Temple and Schur bounds for Fe₅ as a ring of 5 with second-neighbour bonds

All 5 sites are Fe³⁺ (s = 5/2). H = Σ J Sᵢ·Sⱼ over 10 bonds (model values, cm⁻¹):
J = 80 on 1–2, 3–4
J = 60 on 1–3, 1–4, 2–3, 2–4, 2–5, 3–5, 4–5
J = 40 on 1–5
Bound E(S), the lowest energy of total spin S, and find the ground state's spin.

Bounds are rounded outwards (lower ones down, upper ones up), and the squared elements w and the terms of Schur's sum are rounded up. Errors and differences come from the printed numbers.

With S(…) summing spins, H is H₀ = 40 S₁·S₅ + 80 S₃·S₄ + 60 S(1,5)·S(3,4) + 60 S(1,3,4,5)·S₂ plus V = 20 S₁·S₂. If S(1,5), S(3,4) and S(1,3,4,5) have spins a, b and c, H₀ has Kambe's levels ε = −10 a(a+1) + 10 b(b+1) + 30 S(S+1) − 1312.5. Also 20 S₁·S₂ ≥ −20×(5/2)×(5/2 + 1) = −175.

By Weyl, a sector's nth level is at least its nth ε − 175; ρ is this bound for n = 2. Its first Kambe state has ⟨H⟩ = η ≥ E, where each bond of V adds J × projection factors × the dot product of the groups it joins. V's squared elements w to other states follow from 6j symbols, and only nonzero ones are listed. Temple gives E ≥ η − Σw/(ρ − η) if η < ρ. The Schur complement gives E ≥ L if L < ρ and Σ w/(ε − 175 − L) ≤ η − L.

S = 1/2, 45 multiplets: (a, b, c) = (5, 2, 3) at ε = −1530, (5, 3, 2) at −1470, (4, 1, 3) at −1470, (5, 3, 3) at −1470, …
  η = −1530 + 20×(3/4)×(−10) = −1680, and ρ = −1645.
  To (4, 2, 2) at −1430: w = 20²×275/432 < 254.7
  To (4, 2, 3) at −1430: w = 20²×275/216 < 509.3
  Temple: E ≥ −1680 − 764/35 ≥ −1701.83.
  Schur: L = −1689.09 works, as 254.7/84.09 + 509.3/84.09 ≤ 3.029 + 6.057 = 9.086 ≤ 9.09.

S = 3/2, 84 multiplets: (a, b, c) = (5, 1, 4) at ε = −1480, (5, 2, 3) at −1440, (5, 2, 4) at −1440, (4, 0, 4) at −1400, …
  η = −1480 + 20×(3/5)×(−25/2) = −1630, and ρ = −1615.
  To (4, 1, 3) at −1380: w = 20²×275/192 < 573
  To (4, 1, 4) at −1380: w = 20²×275/576 < 191
  Temple: E ≥ −1630 − 764/15 ≥ −1680.94, worse than Weyl's −1655.
  Schur: L = −1639.09 works, as 573/84.09 + 191/84.09 ≤ 6.815 + 2.272 = 9.087 ≤ 9.09.

Diagonalization certifies −1685.249 ≤ E(1/2) ≤ −1685.248. Errors from that upper end, relative to η − E ≈ −1680 + 1685.248 = 5.248, with Schur and Ritz keeping the lowest Kambe states exactly:
  Weyl: ≥ −1705 (376%)
  Temple: ≥ −1701.83 (316%)
  1 to 4 states: ≥ −1689.09 (73%), ≤ −1680 (100%)
  6 to 11 states: ≥ −1685.48 (4.4%), ≤ −1684.93 (6.1%)
  16 states: ≥ −1685.259 (0.21%), ≤ −1685.231 (0.32%)
Second-order perturbation theory, −1680 − 254.7/100 − 509.3/100 ≈ −1687.64, is too low by 46% of η − E.

For other spins Weyl gives E(5/2) ≥ −1525 from (5, 0, 5), E(7/2) ≥ −1315 from (5, 0, 5), E(9/2) ≥ −1045 from (5, 0, 5), and no less for the rest. So S = 1/2 is lowest, by between −1639.09 + 1685.248 = 46.158 and −1630 + 1685.249 = 55.249 cm⁻¹.